Two-electron density-matrix bounds for singlet BeP⁺, (4e, 7o)

The bond length is set to 2.02 Å. H is the Coulomb Hamiltonian of 4 electrons in the 7 natural orbitals of a ¹A₂ CASSCF/cc-pVDZ solution, with 7 inner orbitals (5 a₁, 1 b₁, 1 b₂) kept full. This finite model is defined by its integrals in double precision, and its lower bounds say nothing about the continuum.

Orbitals (C2v labels; main atomic weights; outer means beyond the valence shells):
1 (a₁): σ on P; P 3s 56%, P 3p 33%
2 (b₁), 3 (b₂): P 3pπ
4 (a₁): σ*; Be 2s 36%, P 3p 26%, non-valence 35%
5 (b₁), 6 (b₂): partly outer π
7 (a₁): outer P dδ

The determinant Φ with occupations |2200000⟩ lies at −354.9656 hartree. E is H's lowest singlet eigenvalue, in millihartree (mEh) from there, and −E will be called the correlation energy. How closely does each positivity condition bound E, and what does it forbid?

Energy bounds are rounded outwards (lower ones down, upper ones up). The gaps and percentages that follow come from the printed numbers.

⟨H⟩ is linear in the one- and two-electron density matrices (the moments), so its minimum under conditions that every state obeys is a lower bound, here certified in interval arithmetic. The minimizing moments are called the optimum. With annihilators a, occupations n = a†a and their total N, ⟨B†B⟩ ≥ 0 for any linear combination B of monomials aa (D), a†a† (Q) or a†a (G). For aaa (T1) or a†aa (T2), the three-electron terms cancel in ⟨B†B + BB†⟩ ≥ 0. The moments are spin-invariant, and obey the sum rules ⟨X(N − 4)⟩ = ⟨XS_z⟩ = 0 for X = 1 or a†a. So the 4 electrons form 3 singlet and 3 triplet pairs, and the 10 holes 15 and 30. The 209 distinct moments fill blocks of these sizes.
operators | A₁ | A₂ | B₁ | B₂
D, Q, spin 0 | 12 | 4 | 6 | 6
D, Q, spin 1 | 5 | 4 | 6 | 6
G, spin 0 | 17 | 8 | 12 | 12
G, spin 1 | 17 | 8 | 12 | 12
T1, spin 1/2 | 32 | 24 | 28 | 28
T1, spin 3/2 | 7 | 12 | 8 | 8
T2, spin 1/2 | 99 | 72 | 86 | 86
T2, spin 3/2 | 39 | 36 | 36 | 36

Full CI (44 ¹A₂ functions) gives a state Ψ with the leading weights |2110000⟩ 0.954, |1110001⟩ 0.010, |0112000⟩ 0.0058, |2000110⟩ 0.0046, |1011100⟩ 0.0044, |1101010⟩ 0.0044 and occupations 1.939, 0.993, 0.993, 0.021, 0.020, 0.020, 0.014. By symmetry Φ has no weight in it, so the correlation energy here includes a change of configuration. Another singlet lies only about 7.8 mEh higher, so an optimum may resemble a mixture of states more than Ψ. Ψ proves E ≤ −71.558 and is numerically exact, so a lower bound's gap to that is its own slack.

In the ladder, Pauli caps each spin orbital at one electron. An eigenvalue is the least value of a condition's mean square over B with coefficients of norm 1, and the last column has those below −10⁻⁵ of the next two conditions, at each optimum.
conditions | E ≥ | gap | gap over −E | seconds | eigenvalues
D | −331 | 259.442 | 363% | 0.03 | Q −0.53, G −0.96
D+Pauli | −331 | 259.442 | 363% | 0.02 | Q −0.53, G −0.96
DQ | −194.9 | 123.342 | 172% | 0.03 | G −0.20, T1 −0.12
DG | −85.26 | 13.702 | 19% | 0.05 | Q −0.10, T1 −0.11
DQG | −80.67 | 9.112 | 13% | 0.06 | T1 −0.0052, T2 −0.018
DQG+T1 | −79.73 | 8.172 | 11% | 0.1 | T2 −0.010
DQG+T2 | −71.951 | 0.393 | 0.55% | 0.4 | –
DQG+T1+T2 | −71.951 | 0.393 | 0.55% | 0.5 | –

The D+Pauli optimum violates Q, for example on orbitals 1 [σ on P] and 3 [P 3pπ]. Take B₁ = a†₃↑a†₃↓ and B₂ = a†₁↑a†₁↓.
rounded mean of | Ψ | D+Pauli
B₁†B₁ = (1−n₃↑)(1−n₃↓) = 1 − n₃↑ − n₃↓ + n₃↑n₃↓ | 0.010 | 0.677
B₂†B₂ = (1−n₁↑)(1−n₁↓) = 1 − n₁↑ − n₁↓ + n₁↑n₁↓ | 0.020 | 0.396
B₁†B₂ = a₃↓a₃↑a†₁↑a†₁↓ = a†₁↑a†₁↓a₃↓a₃↑ | −0.001 | −0.886
In the last column the cross term's size exceeds the Cauchy–Schwarz limit √(0.677×0.396) = 0.518. For B = B₁ + B₂, ⟨B†B⟩ = 0.677 + 0.396 − 2×0.886 = −0.699, against 0.028 in Ψ. In all, Q closes 52% of the D+Pauli gap. Imposing this 2×2 block alone gives E ≥ −329, or 1.5% of the gain from Q. All of Q on these 2 orbitals gives E ≥ −326, or 3.7% of that gain.

The DQ optimum violates G, for example on orbitals 1 [σ on P], 3 [P 3pπ] and 7 [outer P dδ]. Take B₁ = a†₃↓a₇↓ and B₂ = a†₁↑a₃↑.
rounded mean of | Ψ | DQ
B₁†B₁ = (1−n₃↓)n₇↓ = n₇↓ − n₃↓n₇↓ | 0.006 | 0.022
B₂†B₂ = (1−n₁↑)n₃↑ = n₃↑ − n₁↑n₃↑ | 0.017 | 0.013
B₁†B₂ = a†₇↓a₃↓a†₁↑a₃↑ = a†₁↑a†₇↓a₃↓a₃↑ | 0.000 | −0.109
In the last column the cross term's size exceeds the Cauchy–Schwarz limit √(0.022×0.013) = 0.017. For B = B₁ + B₂, ⟨B†B⟩ = 0.022 + 0.013 − 2×0.109 = −0.183, against 0.023 in Ψ. In all, G closes 93% of the DQ gap. Imposing this 2×2 block alone gives E ≥ −183.3, or 10% of the gain from G. All of G on these 3 orbitals gives E ≥ −173.8, or 18% of that gain.

The DG optimum violates Q, for example on orbitals 1 [σ on P] and 2, 3 [P 3pπ]. Take B₁ = a†₂↑a†₂↓, B₂ = a†₃↑a†₃↓ and B₃ = a†₁↑a†₁↓.
rounded mean of | Ψ | DG
B₁†B₁ = (1−n₂↑)(1−n₂↓) = 1 − n₂↑ − n₂↓ + n₂↑n₂↓ | 0.010 | 0.336
B₂†B₂ = (1−n₃↑)(1−n₃↓) = 1 − n₃↑ − n₃↓ + n₃↑n₃↓ | 0.010 | 0.336
B₃†B₃ = (1−n₁↑)(1−n₁↓) = 1 − n₁↑ − n₁↓ + n₁↑n₁↓ | 0.020 | 0.036
B₁†B₂ = a₂↓a₂↑a†₃↑a†₃↓ = a†₃↑a†₃↓a₂↓a₂↑ | 0.000 | −0.318
B₁†B₃ = a₂↓a₂↑a†₁↑a†₁↓ = a†₁↑a†₁↓a₂↓a₂↑ | −0.001 | −0.087
B₂†B₃ = a₃↓a₃↑a†₁↑a†₁↓ = a†₁↑a†₁↓a₃↓a₃↑ | −0.001 | −0.087
For B = B₁ + B₂ + B₃, the last column gives ⟨B†B⟩ = 0.336 + 0.336 + 0.036 − 2×0.318 − 2×0.087 − 2×0.087 = −0.276, against 0.036 in Ψ. In all, Q closes 33% of the DG gap. Imposing this 3×3 block alone gives E ≥ −82.68, or 56% of the gain from Q. All of Q on these 3 orbitals gives E ≥ −82.68, or 56% of that gain.

T1 closes 10% of the DQG gap. Its eigenvalue −0.0052 at that optimum belongs to B = 0.87 a₄↑a₁↓a₁↑ − 0.26 a₂↓a₂↑a₁↑ − 0.26 a₃↓a₃↑a₁↑ + 0.15 a₄↑a₂↓a₂↑ + 0.15 a₄↑a₃↓a₃↑ + …

The DQG optimum violates T2, for example on orbitals 1 [σ on P], 2, 3 [P 3pπ] and 7 [outer P dδ]. Take B₁ = a†₂↓a₃↑a₁↑, B₂ = a†₃↓a₇↑a₂↑ and B₃ = a†₂↓a₇↑a₃↑, with {B₁†, B₂} = 0 (braces are anticommutators).
rounded mean of | Ψ | DQG
{B₁†, B₁} = n₁↑(1−n₂↓)n₃↑ + (1−n₁↑)n₂↓(1−n₃↑) = n₂↓ − n₁↑n₂↓ + n₁↑n₃↑ − n₂↓n₃↑ | 0.0041 | 0.2250
{B₂†, B₂} = n₂↑(1−n₃↓)n₇↑ + (1−n₂↑)n₃↓(1−n₇↑) | 0.0042 | 0.2212
{B₃†, B₃} = (1−n₂↓)n₃↑n₇↑ + n₂↓(1−n₃↑)(1−n₇↑) | 0.0042 | 0.2212
{B₁†, B₃} = −[(1−n₂↓)n₃↑ − n₂↓(1−n₃↑)]a†₁↑a₇↑ = (n₂↓ − n₃↑)a†₁↑a₇↑ | 0.0000 | 0.0215
{B₂†, B₃} = −[n₇↑ + (1−n₇↑)]a†₂↑a†₂↓a₃↓a₃↑ = −a†₂↑a†₂↓a₃↓a₃↑ | 0.0000 | 0.2214
For B = B₁ + 7B₂ − 7B₃, the last column gives ⟨B†B + BB†⟩ = 0.2250 + 49×0.2212 + 49×0.2212 − 14×0.0215 − 98×0.2214 = −0.0956, against 0.4157 in Ψ. In all, T2 closes 96% of the DQG gap. Imposing this 3×3 block alone gains next to nothing. All of T2 on these 4 orbitals gives E ≥ −80.00, or 7.7% of the gain from T2.

The DQG+T1 optimum violates T2, for example on orbitals 2, 3 [P 3pπ] and 7 [outer P dδ]. Take B₁ = a†₃↓a₇↑a₂↑ and B₂ = a†₂↓a₇↑a₃↑.
rounded mean of | Ψ | DQG+T1
{B₁†, B₁} = n₂↑(1−n₃↓)n₇↑ + (1−n₂↑)n₃↓(1−n₇↑) = n₃↓ − n₂↑n₃↓ + n₂↑n₇↑ − n₃↓n₇↑ | 0.0042 | 0.1674
{B₂†, B₂} = (1−n₂↓)n₃↑n₇↑ + n₂↓(1−n₃↑)(1−n₇↑) | 0.0042 | 0.1674
{B₁†, B₂} = −[n₇↑ + (1−n₇↑)]a†₂↑a†₂↓a₃↓a₃↑ = −a†₂↑a†₂↓a₃↓a₃↑ | 0.0000 | 0.1684
In the last column the cross term's size exceeds the Cauchy–Schwarz limit √(0.1674×0.1674) = 0.1674. For B = B₁ − B₂, ⟨B†B + BB†⟩ = 0.1674 + 0.1674 − 2×0.1684 = −0.0020, against 0.0084 in Ψ. In all, T2 closes 95% of the DQG+T1 gap. Imposing this 2×2 block alone gains next to nothing. All of T2 on these 3 orbitals gains next to nothing.

The optima's moments, here and above, are uncertified. In this selection, n with no arrow counts both spins, and S is an orbital's spin.
rounded mean of | Ψ | DQG+T1+T2 | DQG+T1 | DQG | DQ
n₁ | 1.939 | 1.937 | 1.929 | 1.931 | 1.827
n₂, n₃ | 0.993 | 0.993 | 0.988 | 0.985 | 0.938
n₄ | 0.021 | 0.022 | 0.026 | 0.028 | 0.103
n₅, n₆ | 0.020 | 0.021 | 0.027 | 0.027 | 0.064
n₇ | 0.014 | 0.014 | 0.015 | 0.016 | 0.066
a†₄↑a†₄↓a₁↓a₁↑ | −0.075 | −0.077 | −0.090 | −0.087 | −0.210
a†₅↑a†₅↓a₁↓a₁↑ | −0.054 | −0.054 | −0.071 | −0.066 | −0.097
a†₇↑a†₇↓a₁↓a₁↑ | −0.022 | −0.022 | −0.027 | −0.027 | −0.024
S₂·S₃ | −0.722 | −0.706 | −0.475 | −0.397 | 0.001
S₁·S₄ | −0.007 | −0.006 | −0.004 | −0.004 | −0.001

So −71.951 ≤ E ≤ −71.558.